Bounds on the spin states of a linear bridge between formally t₂g³ and t₂g⁵ ions

The cluster has eight orbitals and 12 electrons, with model parameters in eV:
- ion A: orbitals xz, yz and xy at ε = −15, with xy raised by 1; U = 8, J = 1
- ligand L: orbitals x and y at ε = 0; no interaction
- ion B: orbitals xz, yz and xy at ε = −24, with xy raised by 1; U = 8, J = 1
Each atom has Σ εᵢnᵢ + U Σ nᵢ↑nᵢ↓, plus Kanamori's (U − 5J/2)nᵢnⱼ − 2J Sᵢ·Sⱼ + J(c†ᵢ↑c†ᵢ↓cⱼ↓cⱼ↑ + h.c.) for each pair of its orbitals. The hopping −t Σσ (c†ᵢσ cⱼσ + h.c.) has t = 0.6 for A(xz)–L(x), A(yz)–L(y), B(xz)–L(x) and B(yz)–L(y).

E(S) is this finite model's lowest energy with total spin S, measured from −88 eV, the rounded minimum without hopping. Which spin is lowest, and how much of the Hilbert space does a proof need?

Bounds are rounded outwards (lower ones down, upper ones up, after a tiny safety margin that can shift even round values). Unless stated otherwise, differences and percentages come from the printed numbers, and those marked ≤ are rounded up.

Write n(s) for an atom with n electrons and spin s. The atomic multiplets used below are
- A: 3(3/2) at −29; 3(1/2) at −26; 4(1) at −24; 4(0) at −22; 5(1/2) at −14
- L: 0 for any filling
- B: 3(3/2) at −56; 3(1/2) at −53; 4(1) at −60; 4(0) at −58; 5(1/2) at −59

Sort the states of spin S into classes by the multiplet on each atom. If a state's parts have lengths xₖ, then ⟨H⟩ ≥ Σ fₖxₖ² − 2Σ τₖₗxₖxₗ, where fₖ is class k's atomic energy and τₖₗ, for l < k, is the norm of the hopping between two classes. So this comparison matrix's lowest eigenvalue bounds E(S) from below. H also conserves the parity of the electron count in each of {A(xz), L(x), B(xz)}, {A(yz), L(y), B(yz)}, A(xy) and B(xy), so each parity sector can have its own matrix, and E(S) is at least the least of their bounds. Numerically a lowest state lies in (odd, odd, odd, odd) for S = 1 and 2. There the matrix has 13 classes for S = 1 and six classes for S = 2.

class | A L B | f | τ to earlier rows, S = 1 | τ to earlier rows, S = 2 | x² at the bound, S = 2 | true weight
1 | 3(3/2) 4(0) 5(1/2) | 0 | – | – | 0.971 | 0.971
2 | 3(1/2) 4(0) 5(1/2) | 3 | – | no such state | – | –
3 | 4(1) 4(0) 4(1) | 4 | – | – | 0.0006 | 0.0006
4 | 4(1) 3(1/2) 5(1/2) | 5 | 0.849 to 1, 0.735 to 2, 0.600 to 3 | 0.849 to 1, 0.600 to 3 | 0.028 | 0.028
5 | 4(0) 4(0) 4(1) | 6 | – | no such state | – | –
6 | 4(1) 4(0) 4(0) | 6 | 0.600 to 4 | no such state | – | –
7 | 4(0) 3(1/2) 5(1/2) | 7 | 0.735 to 2, 0.600 to 5 | no such state | – | –
8 | 5(1/2) 3(1/2) 4(1) | 14 | 0.600 to 3, 0.600 to 5 | 0.600 to 3 | <10⁻⁵ | <10⁻⁵
9 | 5(1/2) 2(0) 5(1/2) | 15 | 0.735 to 4, 0.424 to 7, 0.735 to 8 | no such state | – | –
10 | 5(1/2) 2(1) 5(1/2) | 15 | 0.849 to 4, 0.735 to 7, 0.849 to 8 | 0.849 to 4, 0.849 to 8 | 0.00009 | 0.00009
11 | 5(1/2) 3(1/2) 4(0) | 16 | 0.600 to 6, 0.424 to 9, 0.735 to 10 | no such state | – | –
12 | 5(1/2) 4(0) 3(3/2) | 18 | 0.849 to 8 | 0.849 to 8 | <10⁻⁵ | <10⁻⁵
13 | 5(1/2) 4(0) 3(1/2) | 21 | 0.735 to 8, 0.735 to 11 | no such state | – | –

With their entries unrounded, the matrices' lowest eigenvalues are at least −0.151863 and −0.143769. Next, keep all states below a cut in f. Alone they give an upper bound. Keeping their coupling to the rest, whose own block is replaced by floors from its comparison matrix, gives a lower bound. For S = 2 the cuts keep 1, 3, 15, 32 and 50 of 70 states. The last row is a verified diagonalization, and the others took 1.1 s in all.

method | E(1) | E(2)
classes by charge alone | ≥ −0.27246 | ≥ −0.19789
classes by multiplet | ≥ −0.15533 | ≥ −0.14377
classes by multiplet and parity | ≥ −0.15187 | ≥ −0.14377
cut at 1 eV | [−0.152, 0.001] | [−0.144, 0.001]
cut at 3 eV | [−0.152, 0.001] | [−0.144, 0.001]
cut at 6 eV | [−0.14636, −0.14085] | [−0.14377, −0.14241]
cut at 10 eV | [−0.14401, −0.14190] | [−0.14377, −0.14241]
cut at 16 eV | [−0.14324, −0.14322] | [−0.14377, −0.14376]
all states | [−0.143235, −0.143234] | [−0.143769, −0.143768]

For S = 2 the multiplet bound in the sector shown is tight to 10⁻⁶ eV before rounding. The ground state is a quintet, as the same diagonalization puts the spins not shown at or above 2.464 eV, and the triplet is 0.533 to 0.535 meV higher. Given its upper bound, the rows down to the cut at 16 eV already exclude the other spin shown. Comparing the bounds by multiplet and parity with each other would wrongly favour S = 1.

With every hopping scaled, the bound by multiplet and parity and a numerical eigenvector give these brackets.

factor | E(1) | E(2) | width/|E(2)|
0.25 | [−0.00904, −0.00899] | [−0.00900, −0.00899] | ≤0.12%
0.5 | [−0.03649, −0.03595] | [−0.03599, −0.03598] | ≤0.03%
1.5 | [−0.364, −0.320] | [−0.32251, −0.32250] | ≤0.01%
2 | [−0.699, −0.563] | [−0.57007, −0.57006] | ≤0.01%